Bounds on the lowest ²B₃u and ⁴B₁g levels of three electrons on four charges 5/4 (60° rhombus, R = 1.5 bohr)

Three electrons move in the continuum around fixed point charges: X(1), X(2), X(3) and X(4) go round a rhombus of side R, whose angle at X(1) is 60°, where R = 1.5. In atomic units Ĥ = h₁ + h₂ + h₃ + 1/r₁₂ + 1/r₁₃ + 1/r₂₃, with h = −∇²/2 − (5/4)/r_X(1) − (5/4)/r_X(2) − (5/4)/r_X(3) − (5/4)/r_X(4). Energies omit the Coulomb energy among the centres, 5·(25/16)/1.5 + (25/16)/2.598 ≈ 5.810. The point group is D2h, with X(1) at (1.30, 0, 0), X(2) at (0, 0.75, 0), X(3) at (−1.30, 0, 0) and X(4) at (0, −0.75, 0). In each of the sectors ²B₃u (transforming like x) and ⁴B₁g (transforming like xy), the levels are E₀ ≤ E₁ ≤ …, with each multiplet counted once. Enclose E₀.

Bounds are rounded outwards (lower ones and ρ down, upper ones up). Percentage gaps come from the printed numbers.

The simplest bound unites the centres. With the hydrogen-like g_A = −∇²/2 − 5/r_A, h = (1/4)g_X(1) + (1/4)g_X(2) + (1/4)g_X(3) + (1/4)g_X(4), so dropping the repulsion and filling each g's shells gives at least −28.125 for doublets (1s² 2s) and −18.75 for quartets (1s 2s 2p). The states of h below −0.66 are counted by the eigenvalues above 1 of its Birman–Schwinger kernel. Expanding that in 1540 Sturmians, with a bound on the rest, shows that eigenvalue number 29 is at most 0.964, so there are only 28: 7×ag + 5×b₃u + 5×b₂u + 4×b₁u + 2×b₁g + 2×b₂g + 2×b₃g + au. Gaussian orbitals |i⟩ approximate those, and b₁u + 3×ag + 2×b₃u + b₁g + b₂g + b₃g + b₂u more allow for correlation. Bounds on their residuals prove h ≥ Σ eᵢ|i⟩⟨i| − 0.66(1 − P), where P projects on all 38. These are the main ones used below, with their radius about the centre of charge, their mean inverse distance from each kind of centre (which shows where they sit) and their e:

orbital | √⟨r²⟩ | ⟨1/r_X(1)⟩ | ⟨1/r_X(2)⟩ | e
1ag | 1.11 | 0.80 | 1.09 | −3.615
1b₃u | 1.55 | 1.00 | 0.68 | −2.673
1b₂u | 1.42 | 0.60 | 1.08 | −2.473
1b₁u | 1.78 | 0.55 | 0.64 | −1.933
2ag | 1.9 | 0.85 | 0.71 | −1.899
2b₃u | 3.3 | 0.43 | 0.38 | −1.188
2b₂u | 3.2 | 0.36 | 0.49 | −1.184
3b₃u | 3.3 | 0.40 | 0.37 | −0.858
3b₂u | 3.6 | 0.35 | 0.34 | −0.826

Without repulsion a configuration has its bare energy, the sum of its e. Bazley's projection restores part of the repulsion: by Cauchy–Schwarz, 1/r₁₂ is at least the operator that is (Q r₁₂ Q)⁻¹ on a set Q of orbital pairs and 0 elsewhere. One use of it is to split Ĥ into pairs, as half the sum of hᵢ + hⱼ + 2/rᵢⱼ. Each term is then above −5.257 (³B₃u) as a triplet and −5.741 (¹Ag) as a singlet. That gives (3/4)(−5.257 − 5.741) ≥ −8.249 for doublets, which have on average 3/2 pairs of each kind, and (3/2)(−5.257) ≥ −7.886 for quartets, whose three pairs are all triplets. With the three projected repulsions kept together, a state with an electron outside P is only known to lie above the other two electrons' bound plus that electron's −0.66. That is a ceiling on the bounds, at −6.436 − 0.66 = −7.096 for doublets and −5.756 − 0.66 = −6.416 for quartets. With all pairs in Q, the sectors with the lowest bounds are:

sector | lowest configuration | bare | configurations | E₀ ≥
²B₃u | (1ag)² 1b₃u | −3.615 − 3.615 − 2.673 = −9.903 | 2431 | −7.959
²B₂u | (1ag)² 1b₂u | −3.615 − 3.615 − 2.473 = −9.703 | 2366 | −7.703
²Ag | (1ag)² 2ag | −3.615 − 3.615 − 1.899 = −9.129 | 2514 | −7.343
²B₁u | (1ag)² 1b₁u | −3.615 − 3.615 − 1.933 = −9.163 | 2281 | −7.339
²B₁g | 1ag 1b₃u 1b₂u | −3.615 − 2.673 − 2.473 = −8.761 | 2283 | ceiling
⁴B₁g | 1ag 1b₃u 1b₂u | −3.615 − 2.673 − 2.473 = −8.761 | 1086 | −7.148
⁴B₃u | 1ag 1b₃u 2ag | −3.615 − 2.673 − 1.899 = −8.187 | 1086 | −6.722
⁴B₂g | 1ag 1b₃u 1b₁u | −3.615 − 2.673 − 1.933 = −8.221 | 1044 | −6.719
⁴B₃g | 1ag 1b₂u 1b₁u | −3.615 − 2.473 − 1.933 = −8.021 | 1016 | −6.473
⁴B₂u | 1ag 1b₂u 2ag | −3.615 − 2.473 − 1.899 = −7.987 | 1072 | −6.462

The next bare energies in ²B₃u are (1ag)² 2b₃u at −8.418, 1ag 1b₃u 2ag at −8.187 and (1ag)² 3b₃u at −8.088. The next bare energies in ⁴B₁g are 1ag 1b₃u 2b₂u at −7.472, 1ag 1b₂u 2b₃u at −7.276 and 1ag 1b₃u 3b₂u at −7.114. With Q limited to pairs of the lowest orbitals (37 s in all), the ceiling and the first two levels' bounds are:

orbitals | ²B₃u ceiling | E₀ ≥ | E₁ ≥ | ⁴B₁g ceiling | E₀ ≥ | E₁ ≥
2 | −7.178 | −8.114 | −7.707 | −6.749 | −8.274 | −7.278
3 | −7.164 | −8.100 | −7.700 | −6.460 | −7.250 | −6.985
4 | −7.160 | −8.096 | −7.700 | −6.460 | −7.250 | −6.985
6 | −7.138 | −8.051 | −7.667 | −6.442 | −7.225 | −6.967
9 | −7.137 | −8.042 | −7.666 | −6.439 | −7.208 | −6.964
13 | −7.131 | −8.026 | −7.330 | −6.433 | −7.195 | −6.600
28 | −7.125 | −8.012 | ceiling | −6.429 | −7.183 | ceiling
33 | −7.105 | −7.984 | ceiling | −6.423 | −7.165 | ceiling
38 | −7.096 | −7.959 | ceiling | −6.416 | −7.148 | ceiling

For a normalized ψ of K symmetrized correlated Gaussians, λ = ⟨Ĥ⟩ is an upper bound and r = (Ĥ − λ)ψ is the residual. If λ < ρ ≤ E₁, then (Ĥ − E₀)(Ĥ − ρ) ≥ 0, which gives Temple's E₀ ≥ λ − ‖r‖²/(ρ − λ). Even with half its kinetic energy, h is certified to stay above −4.5. So with T the electrons' kinetic energy and any s > 0, Ĥ + c ≥ (T + s)/2 for c = 13.5 + s/2. Dividing the product by Ĥ + c discounts the residual's short wavelengths, and gives the weighted bound E₀ ≥ λ − μ(ρ + c)/(ρ − λ) for a certified μ ≥ 2⟨r|(T + s)⁻¹|r⟩. Both norms are rounded up far enough to cover the rounding of λ.

²B₃u has ρ = −7.096, s = 2 and c = 14.5:

K | λ | ‖r‖² | μ | Temple's bound | weighted bound | seconds
2 | −7.695 | 3.68 | 0.349 | −13.84 | −12.009 | 0.4
4 | −7.832 | 2.84 | 0.141 | −11.70 | −9.251 | 0.8
8 | −7.876 | 1.98 | 0.0576 | −10.42 | −8.423 | 1.6
16 | −7.895 | 1.36 | 0.0261 | −9.60 | −8.137 | 3.6
32 | −7.9041 | 0.818 | 0.00836 | −8.92 | −7.9807 | 13
64 | −7.9069 | 0.455 | 0.00251 | −8.469 | −7.9299 | 45
128 | −7.90772 | 0.234 | 0.000626 | −8.196 | −7.91343 | 180

In the last row ρ − λ = 0.81172, so the weighted bound subtracts 0.000626·7.404/0.81172 ≤ 0.00571.

⁴B₁g has ρ = −6.416, s = 2 and c = 14.5:

K | λ | ‖r‖² | μ | Temple's bound | weighted bound | seconds
2 | −6.930 | 3.29 | 0.289 | −13.34 | −11.476 | 0.2
4 | −7.057 | 2.69 | 0.116 | −11.26 | −8.520 | 0.6
8 | −7.098 | 1.77 | 0.0470 | −9.70 | −7.656 | 1.3
16 | −7.114 | 1.20 | 0.0187 | −8.84 | −7.331 | 3.8
32 | −7.1212 | 0.686 | 0.00545 | −8.094 | −7.1837 | 15
64 | −7.1232 | 0.379 | 0.00154 | −7.660 | −7.1409 | 47
128 | −7.12371 | 0.191 | 0.000363 | −7.394 | −7.12786 | 200

In the last row ρ − λ = 0.70771, so the weighted bound subtracts 0.000363·8.084/0.70771 ≤ 0.00415.

Here are the lower bounds together. In brackets is each one's gap to the best upper bound, relative to the ionization energy (the ion's ground energy, from a separate trial function, less this level's upper bound: −6.408 + 7.907 = 1.499 for ²B₃u) and the mean electron repulsion (1.539 for ⁴B₁g).

method | ²B₃u | ⁴B₁g
united centres | −28.125 (1349%) | −18.75 (755%)
bare | −9.903 (133%) | −8.761 (106%)
pairs | −8.249 (23%) | −7.886 (50%)
Bazley, 38 orbitals | −7.959 (3.4%) | −7.148 (1.6%)
Temple | −8.196 (19%) | −7.394 (18%)
weighted | −7.91343 (0.38%) | −7.12786 (0.27%)
E₀ ∈ | [−7.91343, −7.90772] | [−7.12786, −7.12371]

⁴B₁g − ²B₃u is in [0.77986, 0.78972], and the first row whose bound on ⁴B₁g proves that order is "pairs". Adding at least 5.809 for the centres puts ²B₃u above −2.105, at least 0.238 above separated centres with one 1s electron on a charge 5/4, one 1s electron on another charge 5/4 and one 1s electron on another charge 5/4 (−25/32 − 25/32 − 25/32 = −2.34375). Adding at least 5.809 for the centres puts ⁴B₁g above −1.319, at least 1.024 above separated centres with one 1s electron on a charge 5/4, one 1s electron on another charge 5/4 and one 1s electron on another charge 5/4. The lowest doublet is ²B₃u, as the same methods give ²B₂u ≥ −7.703, ²Ag ≥ −7.343, ²B₁u ≥ −7.339 and at least −7.096 in every other sector. The lowest quartet is ⁴B₁g, as the same methods give ⁴B₃u ≥ −6.722, ⁴B₂g ≥ −6.719, ⁴B₃g ≥ −6.473 and at least −6.462 in every other sector. The last trial functions have these means, which are not bounds (Σ runs over the electrons or their pairs, and equivalent centres are averaged):

state | kinetic energy | r₁₂ | Σ1/rᵢⱼ | Σ1/r_X(1) | Σ1/r_X(2)
²B₃u | 3.166 | 2.02 | 1.826 | 2.513 | 2.646
⁴B₁g | 3.717 | 2.22 | 1.539 | 2.326 | 2.626